Kerr modes with hopping on an infinite stub chain

The a are boson annihilation operators, with no limit on the numbers n = a†a. H is the sum of h over all shifts of the site numbers by multiples of 3. Enclose the ground-state energy per cell, e₀, for
  (a) h = a₁†a₁ + 6a₂†a₂ + 2a₁†²a₁² + 2a₂†²a₂² + a₃†²a₃² − (8a₁ + 8a₂ + 12a₃ + 3a₂†a₁ + 4a₃†a₁ + 6a₄†a₃ + h.c.)
  (b) h = 2a₁†a₁ − 4a₂†a₂ + 6a₃†a₃ + 2a₁†²a₁² + a₂†²a₂² + 3a₃†²a₃² − (3a₁ + 3a₂ + 12a₃ + 6a₂†a₁ + 6a₃†a₁ + a₄†a₃ + h.c.)
  (c) h = −2a₁†a₁ − 2a₂†a₂ + 2a₁†²a₁² + 3a₂†²a₂² + a₃†²a₃² − (8a₁ + 12a₂ + 12a₃ + 3a₂†a₁ + 6a₃†a₁ + 3a₄†a₃ + h.c.)
  (d) h = 2a₁†a₁ − 8a₂†a₂ + 2a₃†a₃ + a₁†²a₁² + a₂†²a₂² + a₃†²a₃² − (2a₁ + 4a₃ + 6a₂†a₁ + 4a₃†a₁ + 6a₄†a₃ + h.c.)

Bounds are rounded outwards (lower ones down, upper ones up). Percentages come from the rounded numbers as printed.

(a) With |A|² = A†A, put each term that changes the n's into a square:
  (1/2)|2a₁ − 3a₂|² = 2a₁†a₁ + (9/2)a₂†a₂ − (3a₂†a₁ + h.c.)
  (1/5)|5a₁ − 4a₃|² = 5a₁†a₁ + (16/5)a₃†a₃ − (4a₃†a₁ + h.c.)
  (3/10)|4a₃ − 5a₄|² = (24/5)a₃†a₃ + (15/2)a₄†a₄ − (6a₄†a₃ + h.c.)
  4|−2 + a₁|² = 16 + 4a₁†a₁ − (8a₁ + h.c.)
  (2/3)|−4 + 3a₂|² = 32/3 + 6a₂†a₂ − (8a₂ + h.c.)
  (6/5)|−5 + 2a₃|² = 30 + (24/5)a₃†a₃ − (12a₃ + h.c.)
Since a†²a² = n(n − 1), what is left, up to shifts, is −170/3 and a function of each whole number n:
  2n₁(n₁ − 1) − (35/2)n₁ ≥ −95/2, at n₁ = 5
  2n₂(n₂ − 1) − (9/2)n₂ ≥ −5, at n₂ = 2
  n₃(n₃ − 1) − (64/5)n₃ ≥ −238/5, at n₃ = 7
The squares are nonnegative, so adding all this gives e₀ ≥ −4703/30 ≥ −156.7667.

For an upper bound, take coherent states with α = (2, 1, 2.5) in every cell, which replace each a and a† by its α. Then ⟨h⟩ = 4 + 6 + 2·16 + 2 + 39.0625 − 16·2 − 16 − 24·2.5 − 6·2 − 8·5 − 12·5 = −136.9375.

Hence −156.7667 ≤ e₀ ≤ −136.9375, a gap of 14% of the trial energy's depth below the vacuum (at 0).

(b) Take
  (3/10)|5a₁ − 4a₂|² = (15/2)a₁†a₁ + (24/5)a₂†a₂ − (6a₂†a₁ + h.c.)
  (1/2)|3a₁ − 4a₃|² = (9/2)a₁†a₁ + 8a₃†a₃ − (6a₃†a₁ + h.c.)
  (1/6)|3a₃ − 2a₄|² = (3/2)a₃†a₃ + (2/3)a₄†a₄ − (a₄†a₃ + h.c.)
  (3/2)|−2 + a₁|² = 6 + (3/2)a₁†a₁ − (3a₁ + h.c.)
  (3/10)|−5 + 2a₂|² = 15/2 + (6/5)a₂†a₂ − (3a₂ + h.c.)
  2|−3 + 2a₃|² = 18 + 8a₃†a₃ − (12a₃ + h.c.)
What is left, up to shifts, is −63/2 and
  2n₁(n₁ − 1) − (73/6)n₁ ≥ −74/3, at n₁ = 4
  n₂(n₂ − 1) − 10n₂ ≥ −30, at n₂ = 5
  3n₃(n₃ − 1) − (23/2)n₃ ≥ −17, at n₃ = 2
So e₀ ≥ −619/6 ≥ −103.1667.

For an upper bound, take coherent states with α = (1.8, 2.2, 1.4) in every cell. Then ⟨h⟩ = 2·3.24 − 4·4.84 + 6·1.96 + 2·10.4976 + 23.4256 + 3·3.8416 − 6·1.8 − 6·2.2 − 24·1.4 − 12·3.96 − 12·2.52 − 2·2.52 = −85.5744.

Hence −103.1667 ≤ e₀ ≤ −85.5744, a gap of 21% of the trial energy's depth below the vacuum (at 0).

(c) Take
  (1/4)|3a₁ − 4a₂|² = (9/4)a₁†a₁ + 4a₂†a₂ − (3a₂†a₁ + h.c.)
  (3/10)|5a₁ − 4a₃|² = (15/2)a₁†a₁ + (24/5)a₃†a₃ − (6a₃†a₁ + h.c.)
  3|a₃ − a₄|² = 3a₃†a₃ + 3a₄†a₄ − (3a₄†a₃ + h.c.)
  4|−2 + a₁|² = 16 + 4a₁†a₁ − (8a₁ + h.c.)
  6|−2 + a₂|² = 24 + 6a₂†a₂ − (12a₂ + h.c.)
  (6/5)|−5 + 2a₃|² = 30 + (24/5)a₃†a₃ − (12a₃ + h.c.)
What is left, up to shifts, is −70 and
  2n₁(n₁ − 1) − (75/4)n₁ ≥ −215/4, at n₁ = 5
  3n₂(n₂ − 1) − 12n₂ ≥ −18, at n₂ = 2
  n₃(n₃ − 1) − (63/5)n₃ ≥ −231/5, at n₃ = 7
So e₀ ≥ −187.95.

For an upper bound, take coherent states with α = (2, 1.5, 2.5) in every cell. Then ⟨h⟩ = −2·4 − 2·2.25 + 2·16 + 3·5.0625 + 39.0625 − 16·2 − 24·1.5 − 24·2.5 − 6·3 − 12·5 − 6·5 = −162.25.

Hence −187.95 ≤ e₀ ≤ −162.25, a gap of 16% of the trial energy's depth below the vacuum (at 0).

(d) Take
  6|a₁ − a₂|² = 6a₁†a₁ + 6a₂†a₂ − (6a₂†a₁ + h.c.)
  (1/5)|4a₁ − 5a₃|² = (16/5)a₁†a₁ + 5a₃†a₃ − (4a₃†a₁ + h.c.)
  6|a₃ − a₄|² = 6a₃†a₃ + 6a₄†a₄ − (6a₄†a₃ + h.c.)
  (2/3)|−3 + a₁|² = 6 + (2/3)a₁†a₁ − (2a₁ + h.c.)
  (2/5)|−5 + 2a₃|² = 10 + (8/5)a₃†a₃ − (4a₃ + h.c.)
What is left, up to shifts, is −16 and
  n₁(n₁ − 1) − (208/15)n₁ ≥ −826/15, at n₁ = 7
  n₂(n₂ − 1) − 14n₂ ≥ −56, at n₂ = 7
  n₃(n₃ − 1) − (53/5)n₃ ≥ −168/5, at n₃ = 6
So e₀ ≥ −482/3 ≥ −160.6667.

For an upper bound, take coherent states with α = (2.6, 2.6, 2.4) in every cell. Then ⟨h⟩ = 2·6.76 − 8·6.76 + 2·5.76 + 45.6976 + 45.6976 + 33.1776 − 4·2.6 − 8·2.4 − 12·6.76 − 8·6.24 − 12·6.24 = −139.9872.

Hence −160.6667 ≤ e₀ ≤ −139.9872, a gap of 15% of the trial energy's depth below the vacuum (at 0).